Two proposed lower bounds for three attracting masses, 5, 9 and 9

In the 3D continuum (ħ = 1), three particles with masses 5, 9 and 9 have
H = p₁²/10 + p₂²/18 + p₃²/18 − 1/r₁₂ − 5/r₁₃ − 5/r₂₃.
E is the bottom of the spectrum at zero total momentum, with no exchange symmetry imposed.
Test these claims.
(a) The local energy of exp(−45r₁₂/14 − 225r₁₃/14 − 45r₂₃/2) is −2745/28 − (2025/196)·cos θ₁ − (225/28)·cos θ₂ − (1125/28)·cos θ₃, with θᵢ the angle at i. A triangle's cosines sum to at most 3/2, at 60°, so E ≥ −2745/28 − (2025/196 + 225/28 + 1125/28)/2.
(b) Give the pairs 14/23, 14/23 and 18/23 of their own relative kinetic energy, which divides their ground states by those numbers: E ≥ −(45/28)/(14/23) − (1125/28)/(14/23) − (225/4)/(18/23).

Final and intermediate bounds are rounded outwards (lower ones down, upper ones up) unless marked otherwise, with their coefficients rounded in the safe direction. Gaps come from the printed bounds.

1. A trial state. Any state's mean energy bounds E from above. Put r₁₂ = x + y, r₁₃ = x + z, r₂₃ = y + z, with volume r₁₂r₁₃r₂₃ dx dy dz. For the weight exp(−αx − βy − γz), let Π = αβγ. In units of 1/Π³, the overlap (the integral of 1) is 2(α + β + γ)(αβ + αγ + βγ) − 4Π, and the integral of 1/r₁₂ is 2α²β² + (α + β + γ)Π. By parts, ψ = e^(−F) has ⟨p²⟩ = ⟨∇²F⟩/2. Take ψ = exp(−r₁₂/2 − r₁₃ − 3r₂₃/2).
ψ² has (α, β, γ) = (3, 4, 5), Π = 60 and overlap 2·12·47 − 4·60 = 888. 1/r₁₂ gives 2·12² + 720 = 1008, 1/r₁₃ gives 2·15² + 720 = 1170 and 1/r₂₃ gives 2·20² + 720 = 1520.
Then p₁² gives (1/2)·1008 + 1170 = 1674, p₂² gives (1/2)·1008 + (3/2)·1520 = 2784 and p₃² gives 1170 + (3/2)·1520 = 3450. The kinetic energy is 0.1·1674 + (1/18)·2784 + (1/18)·3450 = 7706/15 and the net attraction is 1008 + 5·1170 + 5·1520 = 14458.
Multiplying the exponents by λ gives ⟨H⟩ ≤ 0.57853λ² − 16.281λ. At λ ≈ 14.07, E ≤ −16.281²/(4·0.57853) ≤ −114.5.

2. A bound that holds. Each of these momenta is conjugate to its pair's separation, and is squared using p₁ + p₂ + p₃ = 0:
k₁₂ = 2p₁/3 − p₂/3, k₁₂² = 2p₁²/3 + p₂²/3 − 2p₃²/9
k₁₃ = 0.8p₁ − p₃/5, k₁₃² = 0.8p₁² − 0.16p₂² + p₃²/5
k₂₃ = 2p₂/3 − p₃/3, k₂₃² = −2p₁²/9 + 2p₂²/3 + p₃²/3
The kinetic energy is at least 0.0245k₁₂² + 0.133k₁₃² + 0.103k₂₃², term by term:
p₁²: (2/3)·0.0245 + 0.8·0.133 − (2/9)·0.103 ≤ 0.1
p₂²: (1/3)·0.0245 − 0.16·0.133 + (2/3)·0.103 ≤ 1/18
p₃²: −(2/9)·0.0245 + 0.2·0.133 + (1/3)·0.103 ≤ 1/18
As ak² − g/r ≥ −g²/(4a), E ≥ −(1/0.0245 + 25/0.133 + 25/0.103)/4 ≥ −117.9.

3. The claims.
(a) comes to −127.3 (rounded up). That's true, as E ≥ −117.9, but the argument fails. With unequal weights the equilateral triangle isn't the worst: the cosine terms reach 1125/28 + 2025/196 − 225/28 ≈ 42.47, not 29.27.
(b) comes to −140.6 (rounded down), and is sound. At zero total momentum the pairs' kinetic energies add up to the total with the weights (mᵢ + mⱼ)/23, which are 14/23, 14/23 and 18/23.

Result: −117.9 ≤ E ≤ −114.5. Relative to the trial state's total binding, 114.5, the gaps are 3.0% (shared kinetic energy) and 22.8% (claim (b)).